Local energies for the spin-1 XXZ model on the complete bipartite graph of 2 + 3 sites

The bonds ⟨ij⟩ are 1–3, 1–4, 1–5, 2–3, 2–4, 2–5. H = Σ J [SᵢˣSⱼˣ + SᵢʸSⱼʸ + Δ SᵢᶻSⱼᶻ], in the sector whose total Sᶻ is N below its maximum. Enclose the lowest eigenvalue E₀ for
  N = 5; J = 2; Δ = −1/2

Bounds are rounded outwards (lower ones down, upper ones up). Percentages come from the rounded numbers as printed.

Turn sites 1 and 2 by π about z, which reverses the sign of the transverse terms (Marshall). Label each site by its number m of steps down from Sᶻ = 1, and write each coefficient as ψ times the root of the product of the binomial coefficients C(2, m). No off-diagonal element is positive, so by Perron–Frobenius some ground state is nonnegative and has every symmetry. Up to the site permutations (3 4 5), (1 2) and (3 4), and flipping all spins, the amplitudes (with their weights) are ψ₁ on 22100 (12), ψ₂ on 21200 (24), ψ₃ on 21110 (96), ψ₄ on 20210 (24), ψ₅ on 20111 (16), ψ₆ on 11210 (48), ψ₇ on 11111 (32). The weight w counts the configurations that share an amplitude, times that product. H is symmetric for the squared norm Σ wψ², and ⟨H⟩ = Σ wψ(Hψ)/Σ wψ². On the amplitudes, H acts as
  (Hψ)₁ = 4ψ₁ − 4ψ₂ − 16ψ₃
  (Hψ)₂ = −2ψ₁ + ψ₂ − 4ψ₄ − 8ψ₆
  (Hψ)₃ = −2ψ₁ + ψ₃ − 2ψ₄ − 2ψ₅ − 4ψ₆ − 4ψ₇
  (Hψ)₄ = −4ψ₂ − 8ψ₃
  (Hψ)₅ = −12ψ₃
  (Hψ)₆ = −4ψ₂ − 8ψ₃
  (Hψ)₇ = −12ψ₃
The row sums are −16, −13, −13, −12, −12, −12, −12, so E₀ ≥ −16 (Gershgorin).

For any positive ψ, the lowest level is a weighted average of the entry-by-entry ratios Hψ/ψ, as the overlap of ψ with that nonnegative ground state shows. So the least ratio is a lower bound (Barta), while ⟨H⟩ is an upper bound. ψ = (6, 5, 5, 5, 5, 5, 5) gives Hψ = (−76, −67, −67, −60, −60, −60, −60), with ratios of about −12.67, −13.4, −13.4, −12, −12, −12, −12. The least gives E₀ ≥ −67/5 = −13.4, and ⟨H⟩ = (−5472 − 8040 − 32160 − 7200 − 4800 − 14400 − 9600)/(432 + 600 + 2400 + 600 + 400 + 1200 + 800) = −3403/268 ≤ −12.6977.

ψ = (20, 16, 16, 15, 15, 15, 15) gives Hψ = (−240, −204, −204, −192, −192, −192, −192), with ratios −12, −12.75, −12.75, −12.8, −12.8, −12.8, −12.8. The least gives E₀ ≥ −64/5 = −12.8, and ⟨H⟩ = (−57600 − 78336 − 313344 − 69120 − 46080 − 138240 − 92160)/(4800 + 6144 + 24576 + 5400 + 3600 + 10800 + 7200) = −6624/521 ≤ −12.7140.

ψ = (85, 71, 71, 67, 67, 67, 67) gives Hψ = (−1080, −903, −903, −852, −852, −852, −852), with ratios of about −12.71, −12.72, −12.72, −12.72, −12.72, −12.72, −12.72. The least gives E₀ ≥ −903/71 ≥ −12.7184, and ⟨H⟩ = (−1101600 − 1538712 − 6154848 − 1370016 − 913344 − 2740032 − 1826688)/(86700 + 120984 + 483936 + 107736 + 71824 + 215472 + 143648) ≤ −12.7166.

Hence −12.7184 ≤ E₀ ≤ −12.7166, a gap of 0.014% of the trial energy's depth below the best unsymmetrized configuration (at 0). Numerically (uncertified) E₀ ≈ −12.71661, so the lower bound has over 99% of the slack.